From DQG towards DQG+T1+T2, one inequality at a time: triplet Ge₂, (4e, 5o)

The bond length is set to 2.38 Å. H is the Coulomb Hamiltonian of 4 electrons in the 5 natural orbitals of a ³B₁g CASSCF/cc-pVDZ solution, with 30 inner orbitals (8 ag, 1 b₁g, 3 b₂g, 3 b₃g, 1 au, 8 b₁u, 3 b₂u, 3 b₃u) kept full. This finite model is defined by its integrals in double precision, and its lower bounds say nothing about the continuum.

Orbitals (D2h labels; main atomic weights):
1 (ag): mixed σ; Ge 4s 64%, Ge 4p 35%
2 (b₂u), 3 (b₃u): π; Ge 4p 99%
4 (b₂g), 5 (b₃g): π*; Ge 4p 100%

The determinant Φ with occupations |21100⟩ and unpaired spins up lies at −4150.6265 hartree. E is H's lowest triplet eigenvalue, in millihartree (mEh) from there, and −E will be called the correlation energy. Starting from the DQG lower bound, how much does each short violated inequality of type T1 or T2 buy?

Energy bounds are rounded outwards (lower ones down, upper ones up). The gaps and percentages that follow come from the printed numbers, and are rounded up where marked ≤.

⟨H⟩ is linear in the one- and two-electron density matrices (the moments), so its minimum under conditions that every state obeys is a lower bound, here certified in interval arithmetic. The minimizing moments are called the optimum. With annihilators a, occupations n = a†a and their total N, ⟨B†B⟩ ≥ 0 for any linear combination B of monomials aa (D), a†a† (Q) or a†a (G). For aaa (T1) or a†aa (T2), the three-electron terms cancel in ⟨B†B + BB†⟩ ≥ 0. With S_z = S = 1, the sum rules are ⟨X(N↑ − 3)⟩ = ⟨X(N↓ − 1)⟩ = ⟨XS₊⟩ = 0 for X = 1 or a†a.

Full CI (6 ³B₁g functions) gives a state Ψ with the leading weights |21100⟩ 0.9611, |20011⟩ 0.0316, |01120⟩ 0.0035, |01102⟩ 0.0035 and occupations 1.986, 0.968, 0.968, 0.039, 0.039. Ψ proves E ≤ −13.5490 and is numerically exact, so a lower bound's gap to that is its own slack. DQG gives E ≥ −13.7143, a gap of 1.2% of the correlation energy, and DQG+T1+T2 gives E ≥ −13.5491 (≤ 0.00074%, in 0.2 s). Each step below finds a few monomials that expose a violation in the last optimum, imposes the condition on all their combinations (a small block of its matrix), and minimizes again. Progress is given as a share of the way from DQG to DQG+T1+T2. Moments are uncertified, and those of the DQG optimum include the occupations 1.985, 0.968, 0.968, 0.040, 0.040.

Step 1. The optimum violates T2 on orbitals 1 [mixed σ], 2, 3 [π] and 4, 5 [π*]. Take B₁ = a†₅↑a₂↑a₁↓, B₂ = a†₁↑a₅↓a₂↑, B₃ = a†₃↑a₄↑a₁↓ and B₄ = a†₂↓a₅↓a₁↓, with {B₂†, B₃} = 0 (braces are anticommutators).
rounded mean of | Ψ | DQG
{B₁†, B₁} = n₁↓n₂↑(1−n₅↑) + (1−n₁↓)(1−n₂↑)n₅↑ = n₅↑ + n₁↓n₂↑ − n₁↓n₅↑ − n₂↑n₅↑ | 0.9612 | 0.9605
{B₂†, B₂} = (1−n₁↑)n₂↑n₅↓ + n₁↑(1−n₂↑)(1−n₅↓) | 0.0352 | 0.0359
{B₃†, B₃} = n₁↓(1−n₃↑)n₄↑ + (1−n₁↓)n₃↑(1−n₄↑) | 0.0352 | 0.0357
{B₄†, B₄} = n₁↓(1−n₂↓)n₅↓ + (1−n₁↓)n₂↓(1−n₅↓) | 0.0000 | 0.0002
{B₁†, B₂} = [n₂↑ + (1−n₂↑)]a†₁↑a†₁↓a₅↓a₅↑ = a†₁↑a†₁↓a₅↓a₅↑ | −0.0585 | −0.0598
{B₁†, B₃} = −[n₁↓ + (1−n₁↓)]a†₂↑a†₃↑a₅↑a₄↑ = −a†₂↑a†₃↑a₅↑a₄↑ | −0.1745 | −0.1758
{B₁†, B₄} = [n₁↓ + (1−n₁↓)]a†₂↑a†₂↓a₅↓a₅↑ = a†₂↑a†₂↓a₅↓a₅↑ | 0.0000 | 0.0000
{B₂†, B₄} = [n₅↓ + (1−n₅↓)]a†₂↑a†₂↓a₁↓a₁↑ = a†₂↑a†₂↓a₁↓a₁↑ | −0.0002 | −0.0018
{B₃†, B₄} = −[n₁↓ + (1−n₁↓)]a†₂↓a†₄↑a₅↓a₃↑ = −a†₂↓a†₄↑a₅↓a₃↑ | 0.0001 | −0.0008
For B = B₁ + 2B₂ + 5B₃ + 5B₄, the last column gives ⟨B†B + BB†⟩ = 0.9605 + 4×0.0359 + 25×0.0357 + 25×0.0002 − 4×0.0598 − 10×0.1758 + 10×0.0000 − 20×0.0018 − 50×0.0008 = −0.0716, against 0.0040 in Ψ. Then E ≥ −13.6500, up by 0.0643, and 39% of the way.

Step 2. The optimum violates T2 on orbitals 1 [mixed σ], 2, 3 [π] and 4, 5 [π*]. Take B₁ = a†₄↑a₃↑a₁↑, B₂ = a†₁↓a₄↓a₃↑, B₃ = a†₂↑a₅↑a₁↑ and B₄ = a†₃↓a₄↓a₁↑, with {B₂†, B₃} = 0.
rounded mean of | Ψ | after step 1
{B₁†, B₁} = n₁↑n₃↑(1−n₄↑) + (1−n₁↑)(1−n₃↑)n₄↑ = n₄↑ + n₁↑n₃↑ − n₁↑n₄↑ − n₃↑n₄↑ | 0.9612 | 0.9605
{B₂†, B₂} = (1−n₁↓)n₃↑n₄↓ + n₁↓(1−n₃↑)(1−n₄↓) | 0.0352 | 0.0358
{B₃†, B₃} = n₁↑(1−n₂↑)n₅↑ + (1−n₁↑)n₂↑(1−n₅↑) | 0.0352 | 0.0357
{B₄†, B₄} = n₁↑(1−n₃↓)n₄↓ + (1−n₁↑)n₃↓(1−n₄↓) | 0.0000 | 0.0001
{B₁†, B₂} = −[n₃↑ + (1−n₃↑)]a†₁↑a†₁↓a₄↓a₄↑ = −a†₁↑a†₁↓a₄↓a₄↑ | 0.0585 | 0.0602
{B₁†, B₃} = −[n₁↑ + (1−n₁↑)]a†₂↑a†₃↑a₅↑a₄↑ = −a†₂↑a†₃↑a₅↑a₄↑ | −0.1745 | −0.1754
{B₁†, B₄} = [n₁↑ + (1−n₁↑)]a†₃↑a†₃↓a₄↓a₄↑ = a†₃↑a†₃↓a₄↓a₄↑ | 0.0000 | 0.0000
{B₂†, B₄} = −[n₄↓ + (1−n₄↓)]a†₃↑a†₃↓a₁↓a₁↑ = −a†₃↑a†₃↓a₁↓a₁↑ | 0.0002 | 0.0017
{B₃†, B₄} = −[n₁↑ + (1−n₁↑)]a†₃↓a†₅↑a₄↓a₂↑ = −a†₃↓a†₅↑a₄↓a₂↑ | 0.0001 | −0.0008
For B = B₁ − 2B₂ + 5B₃ + 5B₄, the last column gives ⟨B†B + BB†⟩ = 0.9605 + 4×0.0358 + 25×0.0357 + 25×0.0001 − 4×0.0602 − 10×0.1754 + 10×0.0000 − 20×0.0017 − 50×0.0008 = −0.0701, against 0.0040 in Ψ. Then E ≥ −13.5739, up by 0.0761, and 85% of the way.

Step 3. The optimum violates T2 on orbitals 1 [mixed σ] and 4, 5 [π*]. Take B₁ = a†₁↑a₅↑a₄↓ and B₂ = a†₄↑a₅↑a₁↓.
rounded mean of | Ψ | after step 2
{B₁†, B₁} = (1−n₁↑)n₄↓n₅↑ + n₁↑(1−n₄↓)(1−n₅↑) = n₁↑ − n₁↑n₄↓ − n₁↑n₅↑ + n₄↓n₅↑ | 0.96120 | 0.96108
{B₂†, B₂} = n₁↓(1−n₄↑)n₅↑ + (1−n₁↓)n₄↑(1−n₅↑) | 0.00356 | 0.00347
{B₁†, B₂} = −[n₅↑ + (1−n₅↑)]a†₄↑a†₄↓a₁↓a₁↑ = −a†₄↑a†₄↓a₁↓a₁↑ | 0.05849 | 0.05895
In the last column the cross term's size exceeds the Cauchy–Schwarz limit √(0.96108×0.00347) = 0.05775. For B = B₁ − 15B₂, ⟨B†B + BB†⟩ = 0.96108 + 225×0.00347 − 30×0.05895 = −0.02667, against 0.00750 in Ψ. Then E ≥ −13.5718, up by 0.0021, and 86% of the way.

Step 4. The optimum violates T1 on orbitals 1 [mixed σ], 3 [π] and 4 [π*]. Take B₁ = a₃↑a₁↓a₁↑ and B₂ = a₄↓a₄↑a₃↑.
rounded mean of | Ψ | after step 3
{B₁†, B₁} = n₁↑n₁↓n₃↑ + (1−n₁↑)(1−n₁↓)(1−n₃↑) = 1 − n₁↑ − n₁↓ − n₃↑ + n₁↑n₁↓ + n₁↑n₃↑ + n₁↓n₃↑ | 0.96120 | 0.96079
{B₂†, B₂} = n₃↑n₄↑n₄↓ + (1−n₃↑)(1−n₄↑)(1−n₄↓) | 0.00356 | 0.00349
{B₁†, B₂} = [n₃↑ + (1−n₃↑)]a†₁↑a†₁↓a₄↓a₄↑ = a†₁↑a†₁↓a₄↓a₄↑ | −0.05849 | −0.05882
In the last column the cross term's size exceeds the Cauchy–Schwarz limit √(0.96079×0.00349) = 0.05791. For B = B₁ + 15B₂, ⟨B†B + BB†⟩ = 0.96079 + 225×0.00349 − 30×0.05882 = −0.01856, against 0.00750 in Ψ. Then E ≥ −13.5653, up by 0.0065, and 90% of the way.

Step 5. The optimum violates T1 on orbitals 1 [mixed σ], 2 [π] and 4 [π*]. Take B₁ = a₂↑a₁↓a₁↑ and B₂ = a₄↓a₄↑a₂↑.
rounded mean of | Ψ | after step 4
{B₁†, B₁} = n₁↑n₁↓n₂↑ + (1−n₁↑)(1−n₁↓)(1−n₂↑) = 1 − n₁↑ − n₁↓ − n₂↑ + n₁↑n₁↓ + n₁↑n₂↑ + n₁↓n₂↑ | 0.96120 | 0.96091
{B₂†, B₂} = n₂↑n₄↑n₄↓ + (1−n₂↑)(1−n₄↑)(1−n₄↓) | 0.00356 | 0.00349
{B₁†, B₂} = [n₂↑ + (1−n₂↑)]a†₁↑a†₁↓a₄↓a₄↑ = a†₁↑a†₁↓a₄↓a₄↑ | −0.05849 | −0.05862
In the last column the cross term's size exceeds the Cauchy–Schwarz limit √(0.96091×0.00349) = 0.05791. For B = B₁ + 15B₂, ⟨B†B + BB†⟩ = 0.96091 + 225×0.00349 − 30×0.05862 = −0.01244, against 0.00750 in Ψ. Then E ≥ −13.5635, up by 0.0018, and 91% of the way.

Step 6. The optimum violates T1 on orbitals 1 [mixed σ], 3 [π] and 5 [π*]. For B = a₅↑a₃↑a₁↓, {B†, B} = n₁↓n₃↑n₅↑ + (1−n₁↓)(1−n₃↑)(1−n₅↑) = 1 − n₁↓ − n₃↑ − n₅↑ + n₁↓n₃↑ + n₁↓n₅↑ + n₃↑n₅↑ has the rounded mean 0.00000 in Ψ, but −0.00007 in that optimum. Then E ≥ −13.5621, up by 0.0014, and 92% of the way.

Step 7. The optimum violates T1 on orbitals 1 [mixed σ], 2 [π] and 5 [π*]. For B = a₅↓a₂↑a₁↑, {B†, B} = n₁↑n₂↑n₅↓ + (1−n₁↑)(1−n₂↑)(1−n₅↓) = 1 − n₁↑ − n₂↑ − n₅↓ + n₁↑n₂↑ + n₁↑n₅↓ + n₂↑n₅↓ has the rounded mean 0.00000 in Ψ, but −0.00007 in that optimum. Then E ≥ −13.5570, up by 0.0051, and 95% of the way.

Step 8. The optimum violates T1 on orbitals 1 [mixed σ], 3 [π] and 5 [π*]. Take B₁ = a₃↑a₁↓a₁↑ and B₂ = a₅↓a₅↑a₃↑.
rounded mean of | Ψ | after step 7
{B₁†, B₁} = n₁↑n₁↓n₃↑ + (1−n₁↑)(1−n₁↓)(1−n₃↑) = 1 − n₁↑ − n₁↓ − n₃↑ + n₁↑n₁↓ + n₁↑n₃↑ + n₁↓n₃↑ | 0.96120 | 0.96089
{B₂†, B₂} = n₃↑n₅↑n₅↓ + (1−n₃↑)(1−n₅↑)(1−n₅↓) | 0.00356 | 0.00350
{B₁†, B₂} = [n₃↑ + (1−n₃↑)]a†₁↑a†₁↓a₅↓a₅↑ = a†₁↑a†₁↓a₅↓a₅↑ | −0.05849 | −0.05859
In the last column the cross term's size exceeds the Cauchy–Schwarz limit √(0.96089×0.00350) = 0.05799. For B = B₁ + 16B₂, ⟨B†B + BB†⟩ = 0.96089 + 256×0.00350 − 32×0.05859 = −0.01799, against 0.00088 in Ψ. Then E ≥ −13.5558, up by 0.0012, and 96% of the way.

Some later steps, taken in the same way:
step | type | the block's lowest eigenvalue | E ≥ | of the way | gap over −E
9 | T1 | −0.00017 | −13.5494 | 99.8% | 0.0030%

At step 9, withdrawing the block of step 1, 2, 3, 4, 5, 6, 7 or 8 would cost 0.0924, 0.0923, under 0.0001, under 0.0001, under 0.0001, under 0.0001, under 0.0001 or under 0.0001 mEh. After step 9 the search finds nothing more to add.